Weighted cluster bounds for the spinless t–V model on the cross-linked ladder at n = 1/6

Spinless fermions move on an infinite one-dimensional lattice with sites A and B in each cell. Each cell's bonds, with the far end's cell offset in brackets, are of three types:
  α (legs): A–A(1), B–B(1), with t = 1, V = 2
  β (rungs): A–B, with t = 1, V = 2
  γ (diagonals): A–B(1), B–A(1), with t = 0.25, V = 0.5
Each site has five bonds.

  H = Σ_bonds [−t T_ij + V n_i n_j],

with T_ij = c†_i c_j + h.c. and n_i = c†_i c_i. There are n = 1/6 fermions per site, or 1/3 per cell, and e is the ground-state energy per site. How well do clusters of 2 to 14 sites bound e from below?

Bounds are rounded outwards (lower ones down, upper ones up), and a tiny safety margin can shift even round values. Unless stated otherwise, gaps and percentages come from the printed numbers.

Single bonds. Sharing each site's terms equally among its bonds writes H − μ Σ n_i, with μ = −5, as a sum of two-site operators h.
  α, 2 per cell: h = −T_12 + 2 n_1 n_2 + (n_1 + n_2). With N = 0 to 2 fermions the lowest levels are 0, 0 and 4.
  β, 1 per cell: the same h as α.
  γ, 2 per cell: h = −0.25 T_12 + 0.5 n_1 n_2 + (n_1 + n_2). The levels are 0, 0.75 and 2.5.
A cell has ⟨Σ n_i⟩ = 1/3, so e ≥ [2 × (0) + 0 + 2 × (0) − 5 × 1/3]/2 ≥ −0.8334.

Upper bounds come from trial states. Uncorrelated sites, filled at random, have energy 7/72. A Hartree–Fock state with about equal densities on all sites gives e ≤ −0.4892. Matrix-product states of bond dimension 16 and 40 give e ≤ −0.4938 and −0.4939. A gap is the distance from a lower bound to −0.4939, relative to the energy 7/72 + 0.4939 ≈ 0.5911 gained over the uncorrelated sites.

Anderson's clusters. Averaging a ground state over the lattice's symmetries keeps its energy and gives equivalent terms equal means. All sites are equivalent. So if a cluster operator h has the same total coefficient, for each type of term, as one cell of H − μ Σ n_i, then 2e − (1/3)μ = ⟨h⟩, which is at least the lowest level λ of h over all sectors of particle number. Each bound has its own best μ, and a cluster's means refer to a mixture of the lowest states of h with the right density. The table gives the lower bound on e when each total is shared equally, and when the shares are optimized. Sites are named by position, so B1 is site B of cell 1.
row | sites | shape | bonds | largest sector | equal weights | optimized | gap | seconds
(a) | A0 B0 A1 | triangle | 1α 1β 1γ | 3 | −0.6156 | −0.5834 | 15% | <0.1
(b) | A0 B0 A1 B1 | complete graph | 2α 2β 2γ | 6 | −0.5834 | −0.5834 | 15% | <0.1
(c) | A0 B0 A1 B1 A2 | five triangles | 3α 2β 3γ | 10 | −0.6112 | −0.5834 | 15% | <0.1
(d) | A0 B0 A1 B1 A2 B2 | eight triangles | 4α 3β 4γ | 20 | −0.6087 | −0.5834 | 15% | <0.1
(e) | A0 B0 A1 B1 A2 B2 A3 | nine triangles | 5α 3β 5γ | 35 | −0.5648 | −0.5454 | 8.7% | 0.3
(f) | A0 B0 A1 B1 A2 B2 A3 B3 | twelve triangles | 6α 4β 6γ | 70 | −0.5312 | −0.5237 | 5.0% | 0.1
(g) | A0 B0 A1 B1 A2 B2 A3 B3 A4 | 13 triangles | 7α 4β 7γ | 126 | −0.5338 | −0.5193 | 4.3% | 0.3
(h) | A0 B0 A1 B1 A2 B2 A3 B3 A4 B4 | 16 triangles | 8α 5β 8γ | 252 | −0.5272 | −0.5140 | 3.4% | 0.3
(i) | A0 B0 A1 B1 A2 B2 A3 B3 A4 B4 A5 B5 | 20 triangles | 10α 6β 10γ | 924 | −0.5367 | −0.5140 | 3.4% | 1
(j) | A0 B0 A1 B1 A2 B2 A3 B3 A4 B4 A5 B5 A6 B6 | 24 triangles | 12α 7β 12γ | 3432 | −0.5175 | −0.5052 | 1.9% | 3
With equal weights (c), (d), (g) and (i) each lose to some smaller cluster. Optimized, (h) with 10 sites beats every equal-weight row.

Number the sites as listed, from 1. Row (a) has bonds α 13, β 12, γ 23. Its optimized weights, at μ = −3.5, round to
  h = −2 T_13 − T_12 − 0.5 T_23 + 4 n_1 n_3 + 2 n_1 n_2 + n_2 n_3 + 3 n_1 + 1.5 n_2 + 2.5 n_3.
With 0, 1, 2, … fermions the lowest levels are about 0.000, 0.000, 3.56, 14.00. The proved minimum gives e ≥ [−0.0001 − 3.5 × 1/3]/2 ≥ −0.5834.

Row (f) has bonds α 13 24 35 46 57 68, β 12 34 56 78, γ 14 23 36 45 58 67. In its certificate, at μ = −1.81, h is the sum over rows of the coefficient times the average of the operators.
operators | equal share | mean at equal shares (uncertified) | optimized coefficient, rounded
T_ij on α bonds, total −2:
  T_13, T_24, T_57, T_68 | 2/3 | 0.30 | −1.58
  T_35, T_46 | 1/3 | 0.30 | −0.42
T_ij on β bonds, total −1:
  T_12, T_78 | 1/2 | 0.28 | 0.07
  T_34, T_56 | 1/2 | 0.38 | −1.07
T_ij on γ bonds, total −0.5:
  T_14, T_23, T_58, T_67 | 2/3 | 0.30 | 0.15
  T_36, T_45 | 1/3 | 0.30 | −0.65
n_i n_j on α bonds, total 4:
  n_1 n_3, n_2 n_4, n_5 n_7, n_6 n_8 | 2/3 | 0.002 | 2.34
  n_3 n_5, n_4 n_6 | 1/3 | 0.01 | 1.66
n_i n_j on β bonds, total 2:
  n_1 n_2, n_7 n_8 | 1/2 | 0.00 | 1.04
  n_3 n_4, n_5 n_6 | 1/2 | 0.00 | 0.96
n_i n_j on γ bonds, total 1:
  n_1 n_4, n_2 n_3, n_5 n_8, n_6 n_7 | 2/3 | 0.003 | 0.64
  n_3 n_6, n_4 n_5 | 1/3 | 0.01 | 0.36
n_i, total 3.62:
  n_1, n_2, n_7, n_8 | 1/2 | 0.14 | 0.11
  n_3, n_4, n_5, n_6 | 1/2 | 0.19 | 3.51
The levels are about 0.00, −0.445, −0.443, −0.33, 0.15, 1.35, 3.60, 6.78, 10.62. The proved minimum gives e ≥ [−0.4446 − 1.81 × 1/3]/2 ≥ −0.5240. A separate certificate, not shown, has less rounded coefficients, and its own minimum over all particle numbers gives −0.5237. Equal weights let ⟨T_34⟩ exceed ⟨T_12⟩ by 0.10, and the optimum brings both to about 0.33.

Reweighting (f) gains 0.0075, or 20% of its gap at equal weights. By the unrounded bounds of separate runs, reweighting only T_ij gives 98% of that gain, only n_i gives 62% and only n_i n_j gives 57%. Reweighting all but T_ij gives 95%, all but n_i gives 98% and all but n_i n_j gives over 99%.

The gap 0.0298 of (f) splits among the terms of H by the difference of their uncertified means:
term | coefficient per site | mean in the bound | in the best trial state | part of the gap
T_ij on α bonds | −1 | 0.2929 | 0.2730 | 0.020
T_ij on β bonds | −0.5 | 0.3327 | 0.3326 | 0.00005
T_ij on γ bonds | −0.25 | 0.2928 | 0.2729 | 0.005
n_i n_j on α bonds | 2 | 0.0032 | 0.0050 | 0.004
n_i n_j on β bonds | 1 | 0.0000 | 0.0000 | 0.000
n_i n_j on γ bonds | 0.5 | 0.0047 | 0.0071 | 0.001

Result: −0.5052 ≤ e ≤ −0.4939, a gap of 1.9%. The lower bound comes from row (j), by a separate certificate that is not shown.